A lower bound worked in full for H₂BSeH, (4e, 4o)

The model geometry is planar Cs, with these bond lengths in Å: B–Se 1.90; B–H1 1.20; B–H2 1.20; Se–H3 1.47. Angles: H1–B–Se 116°, H2–B–Se 121°, H3–Se–B 98°. Dihedral: H1–B–Se–H3 180°. H is the Coulomb Hamiltonian of 4 electrons in the 4 natural orbitals of a ¹A′ CASSCF/cc-pVDZ solution, with 19 inner orbitals (15 a′, 4 a″) kept full.

Orbitals (Cs labels; main atomic weights):
1 (a″): π(B–Se); Se 4p 87%, B 2p 13%
2 (a′): σ(Se–H3); Se 4p 53%, H3 1s 44%
3 (a′): σ*(Se–H3); H3 1s 50%, Se 4p 41%
4 (a″): π*(B–Se); B 2p 61%, Se 4p 11%, non-valence 28%

With E_pq = Σ_σ a†_pσ a_qσ, and leaving out the constant energy of the nuclei and inner orbitals, H = Σ h_pq E_pq + ½ Σ (pq|rs)(E_pq E_rs − δ_qr E_ps). The integrals below, rounded to whole millihartrees (mEh), define this finite model, whose lower bounds say nothing about the continuum. Those not related to them by permutation symmetry are zero.
h₁₁ = −1418, h₂₂ = −1730, h₃₃ = −1161, h₄₄ = −927, h₁₄ = 162, h₂₃ = −3
(11|11) = 390, (22|22) = 521, (33|33) = 542, (44|44) = 358, (11|22) = 334, (11|33) = 338, (11|44) = 342, (22|33) = 513, (22|44) = 288, (33|44) = 292
(12|12) = 14, (13|13) = 16, (14|14) = 72, (23|23) = 141, (24|24) = 4, (34|34) = 8
(11|14) = −56, (11|23) = 47, (12|13) = 11, (12|24) = −5, (12|34) = −7, (13|24) = −5, (13|34) = −9, (14|22) = −53, (14|23) = −20, (14|33) = −60, (14|44) = −16, (22|23) = −82, (23|33) = −98, (23|44) = 42, (24|34) = 4

Enclose its lowest singlet energy E by a trial state and a certificate short enough to check.

Energy bounds are rounded outwards (lower ones down, upper ones up), and floors on eigenvalues and the certificate's constant are rounded down. Gaps come from the printed energies.

The determinant Φ with occupations |2200⟩ has E₀ = 2h₁₁ + 2h₂₂ + (11|11) + (22|22) + 4(11|22) − 2(12|12) = −4077. These orthogonal functions have its spin:
E₃₂²Φ/2, with coupling to Φ (23|23) = 141, lies −2h₂₂ + 2h₃₃ − (22|22) + (33|33) − 4(11|22) + 4(11|33) + 2(12|12) − 2(13|13) = 1171 above it
E₄₁²Φ/2, with coupling to Φ (14|14) = 72, lies −2h₁₁ + 2h₄₄ − (11|11) + (44|44) − 4(11|22) + 4(22|44) + 2(12|12) − 2(24|24) = 786 above it
E₃₂E₄₁Φ, with squared norm 4 and coupling to Φ −2(13|24) + 4(14|23) = −70
On Φ and these, H − E₀ has the lower triangle [0; 141, 1171; 72, 0, 786; −70, −66, −66, 4560]. The coefficients 1, −0.12, −0.09, 0.01 give E ≤ −4077 − 24.2378/1.0229 ≤ −4100.69. Full CI, which is numerically exact, gives E ≤ −4101.297, so the correlation energy E₀ − E is 24.297 mEh.

On 4 electrons, H is a sum over pairs of K = (h + h′)/3 + v, where h and h′ act on the pair's two electrons and v is their repulsion. A singlet has on average 3 singlet and 3 triplet pairs. Each costs at least K's lowest eigenvalue for its spin (the D condition). The normalized pair 11 has 2×(−1418)/3 + 390 = −555.3, and 12 has (−1418 − 1730)/3 + 334 ± 14. Here are K's blocks, as rounded lower triangles, each with a floor on its eigenvalues that was proved by exact elimination.
Singlet 11, 14, 22, 23, 33, 44: [−555.3; −2.8, −367.7; 14.0, −7.1, −632.3; 15.6, −12.0, −117.4, −309.7; 16.0, −12.7, 141.0, −140.0, −232.0; 72.0, 53.7, 4.0, 5.7, 8.0, −260.0] ≥ −693.3
Singlet 12, 13, 24, 34: [−701.3; 57.0, −505.7; −4.0, −27.0, −593.7; −25.0, −15.0, 45.0, −396.0] ≥ −718.4
Triplet 12, 13, 24, 34: [−729.3; 35.0, −537.7; −6.0, 13.0, −601.7; 15.0, −3.0, 37.0, −412.0] ≥ −737.0
Triplet 14, 23: [−511.7; −2.0, −591.7] ≥ −591.8
So E ≥ −3×718.4 − 3×737.0 = −4366.2, a gap of 1090% of the correlation energy.

Holes give the Q condition. The full shell has the Fock elements F₁₁ = −1418 + 390 + 2×334 − 14 + 2×338 − 16 + 2×342 − 72 = 898, F₂₂ = −1730 + 521 + 2×334 − 14 + 2×513 − 141 + 2×288 − 4 = 902, F₃₃ = −1161 + 542 + 2×338 − 16 + 2×513 − 141 + 2×292 − 8 = 1502, F₄₄ = −927 + 358 + 2×342 − 72 + 2×288 − 4 + 2×292 − 8 = 1191, F₁₄ = −122 and F₂₃ = −20, and the energy tr(h + F) = −743. Its 4 holes have −F for h and the same repulsion, and form 3 singlet and 3 triplet pairs.
Singlet 11, 14, 22, 23, 33, 44: [−208.7; −21.7, −282.3; 14.0, −7.1, −80.3; 15.6, −12.0, −106.5, −147.3; 16.0, −12.7, 141.0, −129.2, −459.3; 72.0, 34.9, 4.0, 5.7, 8.0, −436.0] ≥ −531.3
Singlet 12, 13, 24, 34: [−252.0; 64.7, −446.0; −17.3, −27.0, −405.7; −25.0, −28.3, 52.7, −597.7] ≥ −614.3
Triplet 12, 13, 24, 34: [−280.0; 42.7, −478.0; 7.3, 13.0, −413.7; 15.0, 10.3, 44.7, −613.7] ≥ −624.0
Triplet 14, 23: [−426.3; −2.0, −429.3] ≥ −430.4
So E ≥ −743 − 3×614.3 − 3×624.0 = −4457.9, a gap of 1468%.

Subtracting squares first does better. Let γ_pq = ⟨E_pq⟩ and Γ_pq,rs = Σ_στ ⟨a†_pσ a†_qτ a_sτ a_rσ⟩ = Γ_qp,sr = Γ_rs,pq in a real state, so that ⟨H⟩ = Σ h_pq γ_pq + ½ Σ (pr|qs) Γ_pq,rs. ‖B‖² is ⟨B†B⟩ summed over any spin components, P†_pq = a†_p↑a†_q↓ + a†_q↑a†_p↓ (one term if p = q), and σ_pq = a†_p σ a_q with Pauli's matrices.
s₁ = ‖P†₂₃ − 0.96P†₂₂ − 0.11P†₃₃‖² = 2.9337 − 1.9216γ₂₂ − 1.0121γ₃₃ + 2.14γ₂₃ + 0.4608Γ₂₂,₂₂ + Γ₂₃,₂₃ + Γ₂₃,₃₂ + 0.00605Γ₃₃,₃₃ − 1.92Γ₂₂,₂₃ + 0.1056Γ₂₂,₃₃ − 0.22Γ₂₃,₃₃
s₂ = ‖P†₁₁ + 0.99P†₂₃ − 0.46P†₁₄ + 0.11P†₄₄‖² = 3.3955 − 1.2116γ₁₁ − 0.9801γ₂₂ − 0.9801γ₃₃ − 0.2237γ₄₄ + 1.0212γ₁₄ + 0.5Γ₁₁,₁₁ + 0.2116Γ₁₄,₁₄ + 0.2116Γ₁₄,₄₁ + 0.9801Γ₂₃,₂₃ + 0.9801Γ₂₃,₃₂ + 0.00605Γ₄₄,₄₄ − 0.92Γ₁₁,₁₄ + 1.98Γ₁₁,₂₃ + 0.11Γ₁₁,₄₄ − 0.9108Γ₁₄,₂₃ − 0.9108Γ₁₄,₃₂ − 0.1012Γ₁₄,₄₄ + 0.2178Γ₂₃,₄₄
s₃ = ‖σ₂₃ − 0.12σ₃₂ − 0.08σ₁₄ + 0.02σ₄₁‖² = 0.0012γ₁₁ + 0.0432γ₂₂ + 3γ₃₃ + 0.0192γ₄₄ − 0.0136Γ₁₄,₁₄ − 0.0068Γ₁₄,₄₁ − 2.0288Γ₂₃,₂₃ − 1.0144Γ₂₃,₃₂ + 0.0096Γ₁₁,₄₄ − 0.1184Γ₁₂,₃₄ − 0.0592Γ₁₂,₄₃ + 0.3296Γ₁₃,₂₄ + 0.1648Γ₁₃,₄₂ + 0.72Γ₂₂,₃₃
s₄ = ‖P†₁₁ + 0.09P†₂₂ + 0.09P†₄₄ + 0.04P†₃₃‖² = 1.0178 − γ₁₁ − 0.0081γ₂₂ − 0.0016γ₃₃ − 0.0081γ₄₄ + 0.5Γ₁₁,₁₁ + 0.00405Γ₂₂,₂₂ + 0.0008Γ₃₃,₃₃ + 0.00405Γ₄₄,₄₄ + 0.09Γ₁₁,₂₂ + 0.04Γ₁₁,₃₃ + 0.09Γ₁₁,₄₄ + 0.0036Γ₂₂,₃₃ + 0.0081Γ₂₂,₄₄ + 0.0036Γ₃₃,₄₄
s₅ = ‖E₁₄ − 0.33E₂₃ + 0.1E₄₁ − 0.08E₃₂‖² = 0.01γ₁₁ + 0.0064γ₂₂ + 0.1089γ₃₃ + γ₄₄ + 1.01Γ₁₄,₄₁ + 0.1153Γ₂₃,₃₂ + 0.2Γ₁₁,₄₄ − 0.226Γ₁₂,₄₃ − 0.676Γ₁₃,₄₂ + 0.0528Γ₂₂,₃₃
s₆ = ‖E₁₂ − 0.74E₄₃ + 0.5E₁₃ − 0.2E₂₄‖² = γ₂₂ + 0.7976γ₃₃ + 0.04γ₄₄ + γ₂₃ + Γ₁₂,₂₁ + 0.25Γ₁₃,₃₁ + 0.04Γ₂₄,₄₂ + 0.5476Γ₃₄,₄₃ + Γ₁₂,₃₁ − 1.48Γ₁₃,₂₄ − 0.74Γ₁₃,₃₄ − 0.4Γ₁₄,₂₂ − 0.2Γ₁₄,₃₂ + 0.296Γ₂₃,₄₄
s₇ = ‖E₂₄ − 0.31E₂₁‖² = 0.0961γ₁₁ + γ₄₄ − 0.62γ₁₄ + 0.0961Γ₁₂,₂₁ + Γ₂₄,₄₂ − 0.62Γ₁₂,₂₄
s₈ = ‖E₂₃ + 0.34E₁₄ + 0.11E₃₂ − 0.01E₄₁‖² = 0.0001γ₁₁ + 0.0121γ₂₂ + γ₃₃ + 0.1156γ₄₄ + 0.1157Γ₁₄,₄₁ + 1.0121Γ₂₃,₃₂ − 0.0068Γ₁₁,₄₄ + 0.0548Γ₁₂,₄₃ + 0.6778Γ₁₃,₄₂ + 0.22Γ₂₂,₃₃
s₉ = ‖σ₃₃ − 0.11σ₁₁‖² = 0.0363γ₁₁ + 3γ₃₃ − 0.0363Γ₁₁,₁₁ + 0.22Γ₁₃,₁₃ + 0.44Γ₁₃,₃₁ − 3Γ₃₃,₃₃

In ⟨H⟩ − 119.2s₁ − 12s₂ − 84.5s₃ − 136s₄ − 160s₅ − 24s₆ − 15.6s₇ − 72s₈ − 27.1s₉, these coefficients change:
constant: −2.9337×119.2 − 3.3955×12 − 1.0178×136 ≥ −528.87
γ₁₁: −1418 + 1.2116×12 − 0.0012×84.5 + 136 − 0.01×160 − 0.0961×15.6 − 0.0001×72 − 0.0363×27.1 ≈ −1271.65
γ₂₂: −1730 + 1.9216×119.2 + 0.9801×12 − 0.0432×84.5 + 0.0081×136 − 0.0064×160 − 24 − 0.0121×72 ≈ −1517.63
γ₃₃: −1161 + 1.0121×119.2 + 0.9801×12 − 3×84.5 + 0.0016×136 − 0.1089×160 − 0.7976×24 − 72 − 3×27.1 ≈ −1471.75
γ₄₄: −927 + 0.2237×12 − 0.0192×84.5 + 0.0081×136 − 160 − 0.04×24 − 15.6 − 0.1156×72 ≈ −1109.72
γ₁₄: 324 − 1.0212×12 + 0.62×15.6 ≈ 321.42
γ₂₃: −6 − 2.14×119.2 − 24 ≈ −285.09
Γ₁₁,₁₁: 195 − 0.5×12 − 0.5×136 + 0.0363×27.1 ≈ 121.98
Γ₁₂,₂₁: 14 − 24 − 0.0961×15.6 ≈ −11.5
Γ₁₃,₁₃: 338 − 0.22×27.1 ≈ 332.04
Γ₁₃,₃₁: 16 − 0.25×24 − 0.44×27.1 ≈ −1.92
Γ₁₄,₁₄: 342 − 0.2116×12 + 0.0136×84.5 = 340.61
Γ₁₄,₄₁: 72 − 0.2116×12 + 0.0068×84.5 − 1.01×160 − 0.1157×72 ≈ −99.9
Γ₂₂,₂₂: 260.5 − 0.4608×119.2 − 0.00405×136 ≈ 205.02
Γ₂₃,₂₃: 513 − 119.2 − 0.9801×12 + 2.0288×84.5 ≈ 553.47
Γ₂₃,₃₂: 141 − 119.2 − 0.9801×12 + 1.0144×84.5 − 0.1153×160 − 1.0121×72 ≈ 4.44
Γ₂₄,₄₂: 4 − 0.04×24 − 15.6 = −12.56
Γ₃₃,₃₃: 271 − 0.00605×119.2 − 0.0008×136 + 3×27.1 ≈ 351.47
Γ₃₄,₄₃: 8 − 0.5476×24 ≈ −5.14
Γ₄₄,₄₄: 179 − 0.00605×12 − 0.00405×136 ≈ 178.38
Γ₁₁,₁₄: −112 + 0.92×12 = −100.96
Γ₁₁,₂₂: 14 − 0.09×136 = 1.76
Γ₁₁,₂₃: 22 − 1.98×12 = −1.76
Γ₁₁,₃₃: 16 − 0.04×136 = 10.56
Γ₁₁,₄₄: 72 − 0.11×12 − 0.0096×84.5 − 0.09×136 − 0.2×160 + 0.0068×72 ≈ 26.12
Γ₁₂,₂₄: −10 + 0.62×15.6 ≈ −0.33
Γ₁₂,₃₁: 22 − 24 = −2
Γ₁₂,₃₄: −10 + 0.1184×84.5 ≈ 0
Γ₁₂,₄₃: −40 + 0.0592×84.5 + 0.226×160 − 0.0548×72 ≈ −2.78
Γ₁₃,₂₄: −14 − 0.3296×84.5 + 1.48×24 ≈ −6.33
Γ₁₃,₃₄: −18 + 0.74×24 = −0.24
Γ₁₃,₄₂: −40 − 0.1648×84.5 + 0.676×160 − 0.6778×72 ≈ 5.43
Γ₁₄,₂₂: −10 + 0.4×24 = −0.4
Γ₁₄,₂₃: −14 + 0.9108×12 ≈ −3.07
Γ₁₄,₃₂: −10 + 0.9108×12 + 0.2×24 ≈ 5.73
Γ₁₄,₄₄: −32 + 0.1012×12 ≈ −30.79
Γ₂₂,₂₃: −164 + 1.92×119.2 ≈ 64.86
Γ₂₂,₃₃: 141 − 0.1056×119.2 − 0.72×84.5 − 0.0036×136 − 0.0528×160 − 0.22×72 ≈ 42.79
Γ₂₂,₄₄: 4 − 0.0081×136 ≈ 2.9
Γ₂₃,₃₃: −196 + 0.22×119.2 ≈ −169.78
Γ₂₃,₄₄: 8 − 0.2178×12 − 0.296×24 ≈ −1.72
Γ₃₃,₄₄: 8 − 0.0036×136 ≈ 7.51
Sharing each, unrounded, among its equal moments gives new integrals, and a new K.
Singlet 11, 14, 22, 23, 33, 44: [−603.80; 4.37, −553.08; 1.76, −0.28, −601.71; −1.24, 1.33, −21.33, −438.55; 10.56, −12.73, 42.79, −187.25, −278.22; 26.12, 53.99, 2.90, −1.21, 7.51, −383.06] ≥ −607.48
Singlet 12, 13, 24, 34: [−607.26; −1.51, −584.35; 0.41, −0.45, −600.34; −1.39, −6.55, −1.51, −573.63] ≥ −607.48
Triplet 12, 13, 24, 34: [−584.26; 0.49, −580.50; −0.73, −5.88, −575.22; 1.39, 6.31, −9.51, −563.35] ≥ −584.36
Triplet 14, 23: [−353.29; −4.40, −447.42] ≥ −447.63
So E ≥ −528.87 − 3×607.48 − 3×584.36 = −4104.39, a gap of 13%, and with the short trial state −4104.39 ≤ E ≤ −4100.69.

What each square buys, with the weights optimized afresh each time:
square | E ≥ with those up to it | E ≥ with all but it
s₁ | −4204.1 | −4224.0
s₂ | −4185.0 | −4112.6
s₃ | −4167.8 | −4123.5
s₄ | −4132.9 | −4164.4
s₅ | −4120.8 | −4120.1
s₆ | −4109.7 | −4118.2
s₇ | −4107.6 | −4108.0
s₈ | −4106.6 | −4106.7
s₉ | −4104.2 | −4106.6

A semidefinite program over all squares of aa, a†a† and a†a (DQG) certifies −4101.983 (a gap of 2.8%, in 0.06 s). Adding T1 and T2′, the sums of two squares of cubic operators whose three-electron terms cancel, gives −4101.298 (within 0.002 mEh).